Is there a gap in a qutrit chain with the moves 01 ↔ 10 and 02 ↔ 11?

Each site of an infinite chain has the states |0⟩, |1⟩, |2⟩, and H = Σhᵢ, where hᵢ acts on 2 consecutive sites as P₁ + P₂ + P₃, with orthogonal projectors on
P₁: 2|01⟩ − |10⟩
P₂: 2|02⟩ − 3|11⟩
P₃: the span of |12⟩, |20⟩
Bound Δ, the infimum of the positive spectrum over all finite defects and domain walls between zero-energy states.

All bounds are rounded outwards (lower ones down, upper ones up). The percentage width comes from the printed bounds, as does the percentage after “at least”, which is rounded down.

The moves conserve the count N(1) + 2N(2). Up to period 3, the repeating patterns on which no term acts are 0 and 2.

Upper bounds. H maps a finite defect in such patterns only to other shapes and positions of it, and any positive level among these is at least Δ (z is the Bloch phase per step, tried at ±1). A search of hundreds of defects for low levels gave these examples:
- …222 022 000… and …222 112 000… form a closed class, which stays in place. On it 13H = [[30,−6], [−6,35]]. Here the lowest level is 2.
- …222 000… cannot move. On it H = 1.
- …000 1 000… only hops, in steps of 1. On it 5H = 5 − 2z − 2z⁻¹. At z = 1 this is 1/5.
- …222 1 000… reaches more than 1000 shapes. Keeping 3, 10, 40, 200, 1000 of them, always adding the narrowest neighbour (widths up to 3, 10, 40, 200, 1000), and minimizing ⟨H²⟩/⟨H⟩, which ignores zero modes, gives Δ ≤ 0.1142, 0.111112, 0.111112, 0.111112, 0.111112.

On 3 sites, h₁+h₂ splits the strings on which it acts into connected classes:
001 010 100: [[4,−2,0], [−2,5,−2], [0,−2,1]]/5, eigenvalues 0, 3/5, 7/5
002 011 020 101 110: [[20,−30,0,0,0], [−30,97,0,−26,0], [0,0,85,0,−30], [0,−26,0,65,−26], [0,0,−30,−26,58]]/65, characteristic polynomial (x − 1)(4225x⁴ − 16900x³ + 20449x² − 7098x + 576), eigenvalues 0.117, 0.384, 1, 1.62, …
012 021 102 111: [[117,0,−26,0], [0,20,0,−30], [−26,0,33,−30], [0,−30,−30,90]]/65, characteristic polynomial 845x⁴ − 3380x³ + 3937x² − 1114x + 36, eigenvalues 0.0370, 0.357, 1.64, 1.96
022 112: [[4,−6], [−6,22]]/13, characteristic polynomial 13x² − 26x + 4, eigenvalues (13 − 3√13)/13, (13 + 3√13)/13
120: 2
121 (and 4 more with this spectrum): 1
201 210: [[9,−2], [−2,1]]/5, characteristic polynomial 5x² − 10x + 1, eigenvalues (5 − 2√5)/5, (5 + 2√5)/5
202 211: [[17,−6], [−6,9]]/13, characteristic polynomial 13x² − 26x + 9, eigenvalues (13 − 2√13)/13, (13 + 2√13)/13

Lower bounds. Let εₘ be the least nonzero level of m consecutive terms with open ends. Terms more than 1 apart commute, so their products are ≥ 0, and ‖h‖ ≤ 1. Squaring the block and adding its translates, as Knabe did, then gives Δ ≥ (mεₘ − 1)/(m − 1), which no length below makes positive. More flexibly, a semidefinite program makes Σᵢⱼhᵢhⱼ/(m − |i − j|) − γΣhᵢ/m + Y⊗1 − 1⊗Y ≥ 0 on the block, where Y acts on the excited states of m − 1 terms, within each class of strings that they connect. Over all translates Y cancels and only distant products are missing, so H² ≥ γH and Δ ≥ γ.
m | largest matrix | εₘ ≥ | in the class of | unknowns in Y | γ | seconds
2 | 5 | 0.0370 | 012 | 4 | fails (≈ −0.74) | 0.03
3 | 12 | 0.1007 | 0012 | 43 | 0.0882 | 0.1
4 | 30 | 0.1055 | 22201 | 251 | 0.11075 | 0.4
5 | 76 | 0.1055 | 222201 | 1551 | 0.111094 | 2
6 | 196 | 0.1055 | 2222201 | – | not run | 0.4

What mattered at m = 5. Each version of that inequality is limited by a worst block state (uncertified), whose products at distance 0, 1, … add up to about the best γ, in units of its energy. With Y = 0 it has ≈0, ≈0, ≈0, 50, 50% of its energy on successive terms, whereas Y forces equal shares.
version | % of its energy in the leading parts of h | products by distance | γ
Y = 0 | P₁: 50, P₃: 50 | 1.000, −1.118, ≈0, ≈0, ≈0 | none
no products beyond distance 1 | P₂: 48, P₃: 30, P₁: 22 | 1.000, −1.140 | none
full | P₁: 56, P₃: 44 | 1.000, −0.944, 0.052, 0.003, 0.0001 | 0.111094

So 0.111094 ≤ Δ ≤ 0.111112, a width of 0.016% of the upper bound. The level ε₆ ≤ 0.1056, with ≈0, ≈0, ≈0, ≈0, 50, 50% of its energy on successive terms, lies at least 4.9% below Δ: the ends put it inside the bulk gap.